Is the ground state in a magnetic field rotationally symmetric?

(a) A particle in the plane has H = −∇² − BL + B²r²/4 + v, with L its angular momentum, B = 4 and v = r⁶/4 − 2r². Let E(m) be its lowest energy with L = m. Without a field the ground state has m = 0. Prove or refute that it still has.
(b) As in (a), with v = r⁶/4 − 4r².
(c) As in (a), with v = r⁶/4 − 16r².

Bounds are rounded outwards (lower ones down, upper ones up). Differences and percentages come from the rounded numbers as printed.

(a) For ψ = rᵐe^(imθ)f(r) with m ≥ 0, f is a radial function in 2m + 2 dimensions with V = v + B²r²/4 − mB, and E(−m) = E(m) + 2mB.

For m = 2, V = r⁶/4 + 2r² − 8. The state f = e^(−ar²/2) has ⟨rⁿ⁺²⟩/⟨rⁿ⟩ = (n + 6)/(2a), and kinetic energy 3a. So ⟨H⟩ = 3a + 15/a³ + 6/a − 8, which has a minimum near a = 2.24, and a = 7/3 gives E(2) ≤ 7 + 405/343 + 18/7 − 8 = 944/343 < 2.76.

For m = 0, V = r⁶/4 + 2r². For real W(r), integrating ‖ψ′ + Wψ‖² by parts gives H = A†A + U, with A = d/dr + W and U = V + div W − W², where div W = W′ + W/r (it is enough to treat ψ that vanish near r = 0). As A†A ≥ 0, E(0) ≥ inf U, and a number lies under U if the difference can be written with no negative term. With W = ar, U = r⁶/4 + (2 − a²)r² + 2a, and inf U is largest near a = 1.52. For W = 3r/2,
  div W = 3 and W² = 9r²/4
  U = r⁶/4 − r²/4 + 3
  U − 26/9 = r⁶/4 − r²/4 + 1/9 = (r² − 2/3)²(r²/4 + 23/96) + (3/32)(r² − 2/9)² ≥ 0
so E(0) ≥ 26/9 > 2.88.

So the claim is false. Uncertified, the levels for m = 0 to 4 are 3.143, 2.686, 2.631, 2.961 and 3.652. The proved E(0) − E(2) ≥ 2.88 − 2.76 = 0.12 is 23% of the numerical difference.

(b) For m = 3, V = r⁶/4 − 12. The state f = e^(−ar²/2) has ⟨rⁿ⁺²⟩/⟨rⁿ⟩ = (n + 8)/(2a), and kinetic energy 4a. So ⟨H⟩ = 4a + 30/a³ − 12, which has a minimum near a = 2.18, and a = 2 gives E(3) ≤ 8 + 15/4 − 12 = −1/4 = −0.25.

For m = 0, V = r⁶/4. With W = ar, U = r⁶/4 − a²r² + 2a, and inf U is largest near a = 0.931. For W = r,
  div W = 2 and W² = r²
  U = r⁶/4 − r² + 2
  U − 6/5 = r⁶/4 − r² + 4/5 = (r² − 1)²(r²/4 + 3/16) + (5/16)(r² − 7/5)² ≥ 0
so E(0) ≥ 6/5 = 1.2.

So the claim is false. Uncertified, the levels for m = 0 to 5 are 1.845, 0.454, −0.348, −0.650, −0.513 and 0.022. The proved E(0) − E(3) ≥ 1.2 + 0.25 = 1.45 is 58% of the numerical difference.

(c) For m = 5, V = r⁶/4 − 12r² − 20. Take f = φ = r¹⁰ e^(−2r²), so that f′/φ = 10/r − 4r. Averaging over the normalized φ², ⟨rⁿ⁺²⟩/⟨rⁿ⟩ = (n + 32)/8, so ⟨1/r²⟩ = 4/15, ⟨r²⟩ = 4 and ⟨r⁶⟩ = 153/2. Then
  kinetic = ⟨16r² − 80 + 100/r²⟩ = 64 − 80 + 80/3 = 32/3
  potential = ⟨r⁶/4 − 12r² − 20⟩ = 153/8 − 48 − 20 = −391/8
and E(5) ≤ 32/3 − 391/8 = −917/24 < −38.20.

For m = 0, V = r⁶/4 − 12r². With W = ar³, U = (1/4 − a²)r⁶ + (4a − 12)r², and inf U is largest near a = 0.122. For W = r³/4,
  div W = r² and W² = r⁶/16
  U = 3r⁶/16 − 11r²
  U + 98/3 = 3r⁶/16 − 11r² + 98/3 = (3/16)r²(r² − 4)² + (3/2)(r² − 14/3)² ≥ 0
so E(0) ≥ −98/3 > −32.67.

So the claim is false. Uncertified, the levels for m = 0 to 5 are −25.397, −29.099, −32.216, −34.778, −36.821 and −38.381. The proved E(0) − E(5) ≥ −32.67 + 38.2 = 5.53 is 43% of the numerical difference.